Raising a lower bound with cutting planes, one fixed square at a time: 6 electrons in 6 orbitals of thietane with its C1–H5 and C1–H6 bonds stretched to 2.30 Å

Thietane (C₃H₆S, SMILES C1CSC1, with its heavy atoms numbered from the left), with its C1–H5 and C1–H6 bonds stretched from 1.09 to 2.30 Å. Bond lengths in Å: C1–C4 1.53. We keep 6 electrons in 6 localized RHF/6-31G* orbitals, and freeze the other 34. Filled in the mean field: 1 = σ(C1–C4), 2 = σ(C1–H5), 3 = σ(C1–H6). Empty: 4 = σ*(H5–C1–H6), 5 = σ*′(H5–C1–H6), 6 = σ*(C1–C4).

Let a_p and b_p remove an up and a down electron from orbital p, and E_pq = a_p†a_q + b_p†b_q. Then H = Σ h_pq E_pq + ½ Σ (pq|rs) (E_pq E_rs − δ_qr E_ps) is defined by these rounded integrals, with h_pq = h_qp and (pq|rs) = (qp|rs) = (rs|pq). Any others are set to zero. That can drop small repulsion integrals, apart from their mean field, which we add to h. With that and the rounding, this H is only a model of the active space. Energies are in millihartree.
h11 = −2726, h22 = −1907, h33 = −1902, h44 = −1783, h55 = −1975, h66 = −1782, h12 = −57, h13 = −54, h14 = −24, h15 = 1, h16 = −239, h23 = −168, h24 = 279, h25 = 248, h26 = −37, h34 = 278, h35 = −245, h36 = −39, h46 = 54, h56 = −7
(11|11) = 708, (11|22) = 312, (11|33) = 310, (11|44) = 309, (11|55) = 426, (11|66) = 630, (22|22) = 430, (22|33) = 256, (22|44) = 353, (22|55) = 361, (22|66) = 305, (33|33) = 430, (33|44) = 353, (33|55) = 357, (33|66) = 303, (44|44) = 382, (44|55) = 367, (44|66) = 306, (55|55) = 465, (55|66) = 414, (66|66) = 616
(12|12) = 16, (13|13) = 16, (15|15) = 31, (16|16) = 147, (23|23) = 20, (24|24) = 110, (25|25) = 69, (34|34) = 111, (35|35) = 68, (45|45) = 73, (46|46) = 16, (56|56) = 25
(11|14) = 24, (11|16) = 24, (11|23) = 38, (11|24) = −85, (11|25) = −87, (11|26) = 28, (11|34) = −85, (11|35) = 86, (11|36) = 30, (22|12) = 20, (22|15) = −20, (22|16) = 53, (22|23) = 18, (22|24) = 22, (22|34) = −83, (22|35) = 26, (22|45) = 75, (33|13) = 20, (33|15) = 20, (33|16) = 54, (33|23) = 19, (33|24) = −81, (33|25) = −27, (33|34) = 25, (33|45) = −75, (44|14) = −16, (44|16) = 59, (44|23) = 19, (44|24) = −27, (44|34) = −26, (55|16) = 95, (55|23) = 26, (55|24) = −63, (55|25) = −68, (55|34) = −64, (55|35) = 68, (55|46) = 19, (66|14) = 21, (66|23) = 40, (66|24) = −86, (66|25) = −83, (66|26) = 22, (66|34) = −86, (66|35) = 82, (66|36) = 23
(12|16) = 19, (13|16) = 20, (15|45) = −16, (15|56) = 26, (16|24) = −30, (16|25) = −28, (16|34) = −30, (16|35) = 28, (16|46) = 18, (23|24) = −33, (23|25) = −20, (23|34) = −32, (23|35) = 19, (24|25) = 70, (24|35) = −23, (24|45) = 48, (25|34) = 22, (25|35) = −28, (34|35) = −69, (34|45) = −48

E₀ is the lowest energy of this finite-basis H for 6 electrons with total spin 0. ⟨H⟩ is linear in the moments γ_pq = ⟨E_pq⟩ and Γ(pq|rs) = ⟨E_pq E_rs⟩ − δ_qr γ_ps, the spin-free one- and two-electron reduced density matrices (RDMs). As H is real, we can take the state to be real, with γ_pq = γ_qp and Γ(pq|rs) = Γ(rs|pq) = Γ(qp|sr). Minimizing ⟨H⟩ over all values of the moments that meet a chosen set of necessary conditions is a semidefinite program, and gives a lower bound (the variational 2-RDM method, or bootstrap).

Our operators are the excitations E_pq, the triplet excitations M_pq = √6 b_p†a_q, the singlet pairs S_pq = b_q a_p + b_p a_q, the triplet pairs T_pq = √6 a_q a_p, the hole pairs S† and T†, and c_p = √2 a_p and c†. The square roots only clear fractions. Averaging a state over all directions of its spin leaves γ and Γ unchanged, so we always do so, for trial states too. Then γ and Γ determine the averages of our operators' products, through ⟨a_p†a_q⟩ = γ_pq/2, ⟨a_p†b_r†b_s a_q⟩ = [2Γ(pq|rs) + Γ(ps|rq)]/6 and ⟨a_p†a_r†a_s a_q⟩ = [Γ(pq|rs) − Γ(ps|rq)]/6, and the same with a and b exchanged.

The N-representability conditions that we impose are:
- Sum rules, two for the number of electrons and one for the total spin: Σ γ_pp = 6, Σ_r Γ(pq|rr) = 5γ_pq and Σ_r Γ(pr|rq) = −γ_pq.
- The square O†O has ⟨O†O⟩ ≥ 0 for every real combination O of the operators in a chosen basis, so that their moment matrix ⟨A†B⟩ is positive semidefinite. It has a block for each type of operator, and the constant 1 counts as type E. Complete blocks give the P (S, T), Q (S†, T†) and G (E, M) conditions.

For a cubic operator O, the three-body terms cancel in the anticommutator {O†, O} = O†O + OO†, which we take as its square. So ⟨{O†, O}⟩ ≥ 0 is one more condition on the same moments (Erdahl). Cubic operators in the basis get blocks of their own, with entries ⟨{A†, B}⟩. The blocks Ec and Ma hold the products E_pq c_r (spin 1/2) and M_pq a_r (spin 3/2), and if complete they give the T2 condition. Sc and Ta hold S_pq c_r (spin 1/2) and T_pq a_r (spin 3/2), and give T1. Not all are independent, as S_pq c_r + S_qr c_p + S_rp c_q = 0.

This H is small enough to diagonalize, so we do that first. To make a trial state, we take the main kets of the exact lowest state, and optimize and round their amplitudes. This trial state, which we don't normalize, gives an upper bound. In its kets, pq creates the singlet pair a_p†b_q† + a_q†b_p†, and pp creates a_p†b_p†.
ψ = 200|11 22 33⟩ − 48|11 22 44⟩ − 48|11 33 44⟩ − 37|11 33 45⟩ + 36|11 22 45⟩ − 25|11 33 55⟩ − 24|11 22 55⟩ + 23|11 44 55⟩ − 16|22 33 66⟩ + 12|11 22 35⟩ − 11|11 25 33⟩ − 8|11 23 55⟩ − 8|11 35 44⟩ − 7|11 23 44⟩ + 7|11 25 44⟩ − 5|11 24 55⟩ − 5|11 34 55⟩ + 4|11 22 34⟩ + 4|11 24 33⟩ + 4|22 44 66⟩ + 4|33 44 66⟩ + 3|11 22 46⟩ − 3|11 22 56⟩ + 3|11 24 35⟩ − 3|11 25 34⟩ − 3|12 33 44⟩ − 3|12 33 45⟩ − 3|13 22 44⟩ − 3|22 33 55⟩ − 3|22 45 66⟩ + 3|33 45 66⟩ + 2|11 33 46⟩ + 2|11 33 56⟩ − 2|11 46 55⟩ − 2|12 33 55⟩ + 2|12 44 55⟩ + 2|13 22 45⟩ − 2|13 22 55⟩ + 2|15 33 44⟩ + 2|16 22 34⟩ − 2|16 22 35⟩ + 2|16 24 33⟩ + 2|16 25 33⟩ + 2|22 55 66⟩ + 2|33 55 66⟩ − 2|44 55 66⟩ − |12 35 44⟩ + |13 44 55⟩ − |14 22 33⟩ + |14 22 56⟩ − |15 22 44⟩ − |16 22 33⟩ − |16 24 55⟩ − |16 25 44⟩ + |16 33 44⟩ + |16 33 45⟩ − |16 34 55⟩ + |16 35 44⟩ − |16 44 55⟩ + |22 33 46⟩ − |22 35 66⟩ − |22 36 45⟩ + |25 33 66⟩ + |26 33 45⟩
Its energy is U ≈ −8238.692, and its correlation energy, counted from its first ket, is 145. The orbitals hold 1.98, 1.74, 1.75, 0.32, 0.19 and 0.02 electrons. By the gap we mean U minus the lower bound, and by a gain or loss a rise or fall of the lower bound. We also use E₀ to judge our progress and decide when to stop.

We start with every linear and quadratic operator in the basis. The bound is then −8248.30.

Instead of enlarging the basis, we now add cutting planes: single conditions ⟨{O†, O}⟩ ≥ 0, in which O has up to 5 terms with fixed coefficients. The most violated cut on a few operators is the lowest eigenvector of their moment matrix at the minimizer. We also try 1 − θ times that matrix plus θ times the trial state's, which favours an O that nearly annihilates ψ. The eigenvectors are scaled and rounded to integers.

If the square averages to −v at the minimizer and to s in ψ, then moving the minimizer a fraction v/(v + s) of the way to ψ satisfies the cut. So its gain has the ceiling gap × v/(v + s). At each step we search the cubic operators for small sets that give a violated cut, and shortlist up to ten by cheap estimates that use ψ. We make their cuts for θ = 0, 0.5, 0.8 and 0.95, and discard any that the minimizer satisfies. We try the rest by solving again, and keep the best. Those that we show or work through are picked afterwards: the winner, and a random sample that favours cuts from the same set. Choices are made before rounding, and ties or very near ties are broken arbitrarily. Gains, losses and computed bounds follow from the rounded gaps, so a very small gain or loss shows as zero. Moments, matrix entries, weights and other diagnostics are each rounded from unrounded values, so they can disagree in the last digits, or show as zero when small. Numbers are computed in floating point unless they are called proved. Proved bounds are rounded outwards, and the windows between them come from the printed numbers, as do percentages. By the minimizer we mean the optimal moments, taken near their analytic centre if they aren't unique.

The dual solution is a certificate: it writes ⟨H⟩ as the bound plus nonnegative terms, such as weighted squares. A term's slack is its value in ψ, so the slacks add up to the gap and show where the bound, or ψ, falls short. In a tight certificate, an operator's square can therefore have a large weight only if the operator nearly annihilates ψ. A certificate's split into squares isn't unique, so squares that we quote in different places can come from different splits.

Step 1. The gap is 9.61. We try 24 cuts, and show 6.
Terms with most slack, taking at most one from each block: the square of E16 − 0.49 E44 − 0.45 E33 + 1.59 + … with weight 187 has 1.6; the square of M16 − 0.7 M55 − 0.46 M44 + 0.45 M14 + … with weight 31 has 0.7; the square of S11† + 0.28 S14† + 0.1 S66† + 0.08 S36† + … with weight 84 has 0.7.
The minimizer has Γ(55|66) = 0.032 (0.005 in ψ) and Γ(46|55) = −0.05 (−0.01 in ψ; coefficient 38 in ⟨H⟩, counting every term with this moment). For A = M65a6 and B = M64a5,
⟨{A†, A}⟩ = 3γ66 − Γ(55|66) − 2Γ(56|65) − 3Γ(66|66) = 0.0151
⟨{A†, B}⟩ = Γ(45|56) − Γ(46|55) + 3Γ(46|66) = 0.0667, ⟨{B†, B}⟩ = 3γ66 + Γ(44|55) − 2Γ(44|66) − Γ(45|54) − Γ(46|64) − 2Γ(55|66) − Γ(56|65) = 0.107
In ψ, these entries are 0.0075; 0.003, 0.11.
θ | O | ⟨{O†, O}⟩ | in ψ | ceiling | gain
0 | 2A − B | −0.10 | 0.13 | 4.2 | 0.12
0.5 | 3A − B | −0.16 | 0.16 | 4.8 | 0.12
0.8 | 5A − B | −0.18 | 0.27 | 3.8 | 0.04
0.8 | 4 M32a3 + 3 M22a3 + 2 M53a5 + M43a5 − M52a5 | −1.2 | 0.41 | 7.2 | 0.20
0.5 | 3 T15a6 − T14a5 | −0.33 | 0.12 | 7.0 | 0.49
0.95 | 8 T23a4 − T23a6 | −1.2 | 0.31 | 7.6 | 0.26
We keep the square of 3 T15a6 − T14a5. Since T15a6 takes an electron from the nearly empty σ*(C1–C4), and its adjoint puts an electron into the nearly full σ(C1–C4), both nearly annihilate ψ, and its square averages to only 0.0045 there.

Step 2. The gap is 9.12. We try 14 cuts, and show 4.
The minimizer has Γ(25|53) = −0.080 (−0.053 in ψ; coefficient −56 in ⟨H⟩) and γ44 = 0.336 (0.316 in ψ). For A = S25c4, B = S35c4, C = S44c2 and D = S44c3,
⟨{A†, A}⟩ = 4 − 2γ22 − 2γ44 − 2γ55 + Γ(22|44) + 2Γ(22|55) + 2Γ(25|52) + Γ(44|55) = 0.144
⟨{A†, B}⟩ = −2γ23 + Γ(23|44) + 2Γ(23|55) + 2Γ(25|53) = −0.1295, ⟨{B†, B}⟩ = 4 − 2γ33 − 2γ44 − 2γ55 + Γ(33|44) + 2Γ(33|55) + 2Γ(35|53) + Γ(44|55) = 0.146
⟨{A†, C}⟩ = 2γ45 − 2Γ(22|45) − 2Γ(24|52) − 2Γ(44|45) = 0.220, ⟨{B†, C}⟩ = −2Γ(23|45) − 2Γ(25|43) = −0.030, ⟨{C†, C}⟩ = 8 − 4γ22 − 8γ44 + 4Γ(22|44) + 4Γ(44|44) = 0.54
⟨{A†, D}⟩ = −2Γ(23|54) − 2Γ(24|53) = 0.028, ⟨{B†, D}⟩ = 2γ45 − 2Γ(33|45) − 2Γ(34|53) − 2Γ(44|45) = −0.218, ⟨{C†, D}⟩ = −4γ23 + 4Γ(23|44) = −0.125, ⟨{D†, D}⟩ = 8 − 4γ33 − 8γ44 + 4Γ(33|44) + 4Γ(44|44) = 0.54
In ψ, these entries are 0.1375; −0.077, 0.144; 0.205, −0.0414, 0.49; 0.0393, −0.2057, 0.012, 0.492.
θ | O | ⟨{O†, O}⟩ | in ψ | ceiling | gain
0 | 4A + 4B − C + D | −1.2 | 0.36 | 7.0 | 0.30
0.5 | 3A + 3B − C + D | −0.67 | 0.13 | 7.6 | 0.31
0 | M21a6 + M31a6 | −0.027 | 0.013 | 6.2 | 0.08
0.8 | 5 S35c4 + 4 S25c4 − 3 S34c5 − 2 S24c5 − S22c4 | −2.9 | 0.47 | 7.8 | 0.23
We keep the square of 3 S25c4 + 3 S35c4 − S44c2 + S44c3.

Step 3. The gap is 8.81. We try 25 cuts, and show 6.
The minimizer has γ44 = 0.333 (0.316 in ψ) and Γ(46|64) = −0.013 (−0.002 in ψ; coefficient 16 in ⟨H⟩). For A = S46c1 and B = S26c1,
⟨{A†, A}⟩ = 4 − 2γ11 − 2γ44 − 2γ66 + Γ(11|44) + Γ(11|66) + 2Γ(44|66) + 2Γ(46|64) = −0.0072
⟨{A†, B}⟩ = −2γ24 + Γ(11|24) + 2Γ(24|66) + 2Γ(26|64) = −0.0107, ⟨{B†, B}⟩ = 4 − 2γ11 − 2γ22 − 2γ66 + Γ(11|22) + Γ(11|66) + 2Γ(22|66) + 2Γ(26|62) = 0.018
In ψ, these entries are 0.0069; −0.0001, 0.005.
θ | O | ⟨{O†, O}⟩ | in ψ | ceiling | gain
0 | 2A + B | −0.054 | 0.032 | 5.5 | 0.04
0.95 | B + A | −0.011 | 0.012 | 4.2 | 0.01
0.8 | 8 M11a4 + M41a4 | −0.53 | 0.82 | 3.5 | 0.03
0.95 | 7 M42a5 − 7 M43a5 − 2 M24a5 + 2 M34a5 | −3.3 | 1.7 | 5.8 | 0.07
0.8 | 11 S23c5 + 6 S34c2 − 4 S22c5 − 4 S33c5 − 2 S44c5 | −5.6 | 1.4 | 7.0 | 0.15
0.95 | 20 S23c4 − S55c4 | −10 | 6.6 | 5.3 | 0.14
We keep the square of 11 S23c5 + 6 S34c2 − 4 S22c5 − 4 S33c5 − 2 S44c5. To see why S22c5 and S44c5 go together, note that (S22c5)†|11 33 44⟩ = (S44c5)†|11 22 33⟩. These kets have amplitudes −48 and 200 in ψ, so they cancel in the adjoint of S22c5 + 0.24 S44c5. Its square averages to 0.48 in ψ, against 0.88 for S22c5 alone.

Step 4. The gap is 8.66. We try 19 cuts, and show 7.
Slack in each block or other part of the certificate, leaving out any that rounds to zero: E 4.7, M 1.4, S 0.7, S† 1.3, T 0.1, cuts 0.5.
The minimizer has Γ(22|33) = 2.98 (3.04 in ψ) and γ44 = 0.336 (0.316 in ψ). For A = S23c4 and B = S55c4,
⟨{A†, A}⟩ = 4 − 2γ22 − 2γ33 − 2γ44 + 2Γ(22|33) + Γ(22|44) + 2Γ(23|32) + Γ(33|44) = 0.0097
⟨{A†, B}⟩ = 4Γ(25|35) = 0.35, ⟨{B†, B}⟩ = 8 − 4γ44 − 8γ55 + 4Γ(44|55) + 4Γ(55|55) = 6.04
In ψ, these entries are 0.0237; 0.2234, 6.11.
θ | O | ⟨{O†, O}⟩ | in ψ | ceiling | gain
0 | 15A − B | −2.3 | 4.7 | 2.85 | 0.03
0.5 | 18A − B | −3.4 | 5.7 | 3.2 | 0.03
0.8 | 19A − B | −3.8 | 6.2 | 3.3 | 0.03
0.95 | 21A − B | −4.4 | 7.2 | 3.3 | 0.03
0.5 | 6 M44a5 − 4 M33a5 − 2 M43a4 + M23a5 − M32a4 | −1.3 | 0.63 | 5.8 | 0.05
0 | 20 S11c6 + S55c6 | −1.9 | 5.7 | 2.17 | 0.03
0.95 | S26c1 + S46c1 | −0.012 | 0.012 | 4.3 | 0.02
We keep the square of 6 M44a5 − 4 M33a5 − 2 M43a4 + M23a5 − M32a4.

Step 5. The gap is 8.61. We try 23 cuts, and show 8.
The minimizer has Γ(11|11) = 1.968 (1.978 in ψ) and γ66 = 0.023 (0.016 in ψ). For A = S11c6 and B = S55c6,
⟨{A†, A}⟩ = 8 − 8γ11 − 4γ66 + 4Γ(11|11) + 4Γ(11|66) = 0.00813
⟨{A†, B}⟩ = 4Γ(15|15) = −0.2927, ⟨{B†, B}⟩ = 8 − 8γ55 − 4γ66 + 4Γ(55|55) + 4Γ(55|66) = 6.70
In ψ, these entries are 0.0066; −0.090, 6.70.
θ | O | ⟨{O†, O}⟩ | in ψ | ceiling | gain
0 | 20A + B | −1.8 | 5.7 | 2.07 | 0.03
0.5 | 29A + B | −3.4 | 7.0 | 2.81 | 0.04
0.8 | 39A + B | −3.8 | 10 | 2.37 | 0.02
0.95 | 40A + B | −3.7 | 10 | 2.33 | 0.02
0.95 | 9 M11a4 + M41a4 | −0.46 | 1.0 | 2.71 | 0.02
0 | 5 M22a5 − 3 M44a5 + 3 M52a5 + 2 M52a4 − M32a5 | −1.1 | 0.67 | 5.4 | 0.07
0.8 | 7 M22a5 + 3 M52a5 + 2 M52a4 − M32a5 | −0.92 | 0.89 | 4.4 | 0.06
0.8 | 5 S23c4 − 2 S22c4 − 2 S22c5 + S24c3 − S45c3 | −0.10 | 0.37 | 1.83 | 0.01
We keep the square of 5 M22a5 − 3 M44a5 + 3 M52a5 + 2 M52a4 − M32a5.

Step 6. The gap is 8.54. We try 21 cuts, and show 8.
The minimizer has γ11 = 1.973 (1.982 in ψ) and Γ(14|44) = 0.023 (0.006 in ψ; coefficient −32 in ⟨H⟩). For A = M11a4, B = M41a4 and C = M54a5,
⟨{A†, A}⟩ = 3γ11 − 3Γ(11|11) − Γ(11|44) − 2Γ(14|41) = 0.0058
⟨{A†, B}⟩ = 3γ14 − 3Γ(11|14) − 3Γ(14|44) = −0.071, ⟨{B†, B}⟩ = 3γ44 − Γ(11|44) − 2Γ(14|41) − 3Γ(44|44) = 0.32
⟨{A†, C}⟩ = Γ(11|55) + 2Γ(15|51) = 0.0005, ⟨{B†, C}⟩ = Γ(14|55) + 2Γ(15|54) = −0.06, ⟨{C†, C}⟩ = 3γ55 − Γ(44|55) − 2Γ(45|54) − 3Γ(55|55) = 0.066
In ψ, these entries are 0.0122; −0.018, 0.324; 0.0006, −0.02, 0.06.
θ | O | ⟨{O†, O}⟩ | in ψ | ceiling | gain
0 | 4A + B + C | −0.21 | 0.40 | 2.94 | 0.03
0.5 | 6A + B + C | −0.37 | 0.57 | 3.4 | 0.03
0.8 | 8A + B | −0.44 | 0.82 | 3.0 | 0.02
0.95 | 10A + B | −0.52 | 1.2 | 2.58 | 0.01
0 | 4 M11a4 + 2 M11a6 + M41a4 | −0.28 | 0.35 | 3.8 | 0.10
0 | 6 M11a4 + 3 M11a6 + 2 M41a4 + M54a5 | −0.79 | 1.2 | 3.4 | 0.10
0.8 | 11 S23c5 − 7 S24c5 + 5 S33c5 − 4 S33c4 − S13c5 | −4.0 | 1.6 | 6.1 | 0.07
0.8 | 9 S23c5 − 6 S24c5 + 4 S33c5 − 3 S33c4 | −2.2 | 1.2 | 5.5 | 0.04
We keep the square of 4 M11a4 + 2 M11a6 + M41a4.

With 6 cuts, the bound is −8247.13 and the gap is 8.44. We stop here, because our limited search finds no candidate that gains much, though a wider one might. These are the cuts' weights in the final certificate, and what each is now worth:
step | gain when added | weight now | loss if removed now
1 | 0.49 | 2.8 | 0.63
2 | 0.31 | 1.0 | 0.46
3 | 0.15 | 0.057 | 0.20
4 | 0.05 | 0.094 | 0.07
5 | 0.07 | 0.11 | 0.05
6 | 0.10 | 0.68 | 0.10
Putting the cuts' terms into the basis instead (23 more operators), so that the solver can choose the coefficients, leaves a gap of 8.26.

For comparison, we can always take the most violated cut that we find, with θ = 0. To offset the factors √6, we divide the violations in blocks Ma and Ta by 1.5 before comparing them. That gives these cuts and gaps: 5 S35c4 + 4 S25c4 − 3 S34c5 − 2 S24c5 − S22c4 → 9.43; 6 S23c4 − 4 S34c2 − 3 S23c6 + S33c5 + S45c2 → 9.31; 6 S35c2 − 5 S25c3 + 2 S55c2 + 2 S55c3 + S33c5 → 9.26; 5 S16c5 − 4 S15c6 + 2 S14c5 − 2 S15c4 + S26c5 → 9.17; 6 S23c4 − 5 S24c3 − 3 S23c6 + 3 S35c4 − S33c4 → 9.10; 2 T15a6 − T14a5 → 8.90. After as many cuts, the search above had 8.44.

Completing every cubic block would leave a gap of 1.503.

The sum-of-squares certificate for the conditions that we chose, rounded to rational numbers and verified in exact arithmetic, proves E₀ ≥ −8247.13.

With the trial state, we have proved −8247.13 ≤ E₀ ≤ −8238.69, a window of 8.44, or 5.8% of ψ's correlation energy. Our earlier diagonalization gave E₀ ≈ −8239.91, so the lower bound is off by 7.22 and the upper by 1.22.